Bazley's projection for a perturbed oscillator on the line

(a) A particle on the line has H = −d²/dx² + V with V = V₀ + P, V₀ = x² and P = 12/(x² + 1)² (ħ²/2m = 1). E₀ is its lowest energy among odd states. Bound E₀ from below using only matrix elements of 1/P.
(b) As in (a), with P = 12/(x² + 4)².

Bounds are rounded outwards (lower ones down, upper ones up). Gaps and percentages come from the rounded numbers as printed.

(a) Writing ψ = xf(|x|) makes f a radial function in 3 dimensions, with ∇²f = f″ + 2f′/x and weight x². Below, x stands for |x|.

With V₀ alone the levels are eₙ = 4n + 3, so E₀ ≥ 3. As P > 0, Cauchy–Schwarz gives P ≥ Σ|φᵢ⟩(M⁻¹)ᵢⱼ⟨φⱼ| over the first few eigenfunctions, with Mᵢⱼ = (φᵢ, φⱼ/P). This leaves all other levels unmoved. Here 1/P = x⁴/12 + x²/6 + 1/12. In units of ‖φ₀‖², integrals are averages over e^(−x²), with ⟨xⁿ⁺²⟩/⟨xⁿ⟩ = (n + 3)/2.

Start with φ₀ = e^(−x²/2):
  M₀₀ = ⟨1/12 + x²/6 + x⁴/12⟩ = 1/12 + 1/4 + 5/16 = 31/48
The lowest level moves to 3 + 48/31 = 141/31, which is under e₁ = 7 and so bounds E₀.

Add φ₁ = (1 − 2x²/3)e^(−x²/2), of energy 7 and squared norm 2/3:
  M₀₁ = ⟨1/12 + x²/9 − x⁴/36 − x⁶/18⟩ = 1/12 + 1/6 − 5/48 − 35/48 = −7/12
  M₁₁ = ⟨1/12 + x²/18 − 11x⁴/108 − x⁶/27 + x⁸/27⟩ = 1/12 + 1/12 − 55/144 − 35/72 + 35/16 = 107/72
On this span the operator is diag(e) + M⁻¹diag(‖φ‖²) = [[11559/2141, 1344/2141], [2016/2141, 16475/2141]]. Its characteristic equation 2141E² − 28034E + 87681 = 0 has no root below 5.16, which is under e₂ = 11 and so bounds E₀.

Upper bound. Take f = (1 + x²)φ with φ = e^(−x²/2), where the prefactor cancels the denominator of P. Averaging over the normalized φ², ⟨xⁿ⁺²⟩/⟨xⁿ⟩ = (n + 3)/2, so ⟨x²⟩ = 3/2, ⟨x⁴⟩ = 15/4 and ⟨x⁶⟩ = 105/8. Then
  norm = ⟨x⁴ + 2x² + 1⟩ = 15/4 + 3 + 1 = 31/4
  kinetic = ⟨x⁶ − 2x⁴ + x²⟩ = 105/8 − 15/2 + 3/2 = 57/8
  potential = ⟨x⁶ + 2x⁴ + x² + 12⟩ = 105/8 + 15/2 + 3/2 + 12 = 273/8
and E₀ ≤ (57/8 + 273/8)/(31/4) = 165/31 < 5.323.

So 5.160 ≤ E₀ ≤ 5.323, a gap of 7.1% of the shift that P causes (2.30). Numerically (uncertified) E₀ ≈ 5.3025. On the same scale the lower bounds 3.000, 4.548 and 5.160 miss it by 100%, 33% and 6.2%, and the upper by 0.89%.

(b) With V₀ alone the levels are eₙ = 4n + 3, so E₀ ≥ 3. Here 1/P = x⁴/12 + 2x²/3 + 4/3.

Start with φ₀ = e^(−x²/2):
  M₀₀ = ⟨4/3 + 2x²/3 + x⁴/12⟩ = 4/3 + 1 + 5/16 = 127/48
The lowest level moves to 3 + 48/127 = 429/127, which is under e₁ = 7 and so bounds E₀.

Add φ₁ = (1 − 2x²/3)e^(−x²/2), of energy 7 and squared norm 2/3:
  M₀₁ = ⟨4/3 − 2x²/9 − 13x⁴/36 − x⁶/18⟩ = 4/3 − 1/3 − 65/48 − 35/48 = −13/12
  M₁₁ = ⟨4/3 − 10x²/9 − 23x⁴/108 + 5x⁶/27 + x⁸/27⟩ = 4/3 − 5/3 − 115/144 + 175/72 + 35/16 = 251/72
On this span the operator is diag(e) + M⁻¹diag(‖φ‖²) = [[95511/27821, 2496/27821], [3744/27821, 200843/27821]]. Its characteristic equation 27821E² − 296354E + 689169 = 0 has no root below 3.4298, which is under e₂ = 11 and so bounds E₀.

Upper bound. Take f = (4 + x²)φ with φ = e^(−5x²/8), where the prefactor cancels the denominator of P. Averaging over the normalized φ², ⟨xⁿ⁺²⟩/⟨xⁿ⟩ = 2(n + 3)/5, so ⟨x²⟩ = 6/5, ⟨x⁴⟩ = 12/5 and ⟨x⁶⟩ = 168/25. Then
  norm = ⟨x⁴ + 8x² + 16⟩ = 12/5 + 48/5 + 16 = 28
  kinetic = ⟨25x⁶/16 + 15x⁴/2 + 9x²⟩ = 21/2 + 18 + 54/5 = 393/10
  potential = ⟨x⁶ + 8x⁴ + 16x² + 12⟩ = 168/25 + 96/5 + 96/5 + 12 = 1428/25
and E₀ ≤ (393/10 + 1428/25)/28 = 4821/1400 < 3.4436.

So 3.4298 ≤ E₀ ≤ 3.4436, a gap of 3.1% of the shift that P causes (0.439). Numerically (uncertified) E₀ ≈ 3.43906. On the same scale the lower bounds 3.0000, 3.3779 and 3.4298 miss it by 100%, 14% and 2.1%, and the upper by 1.0%.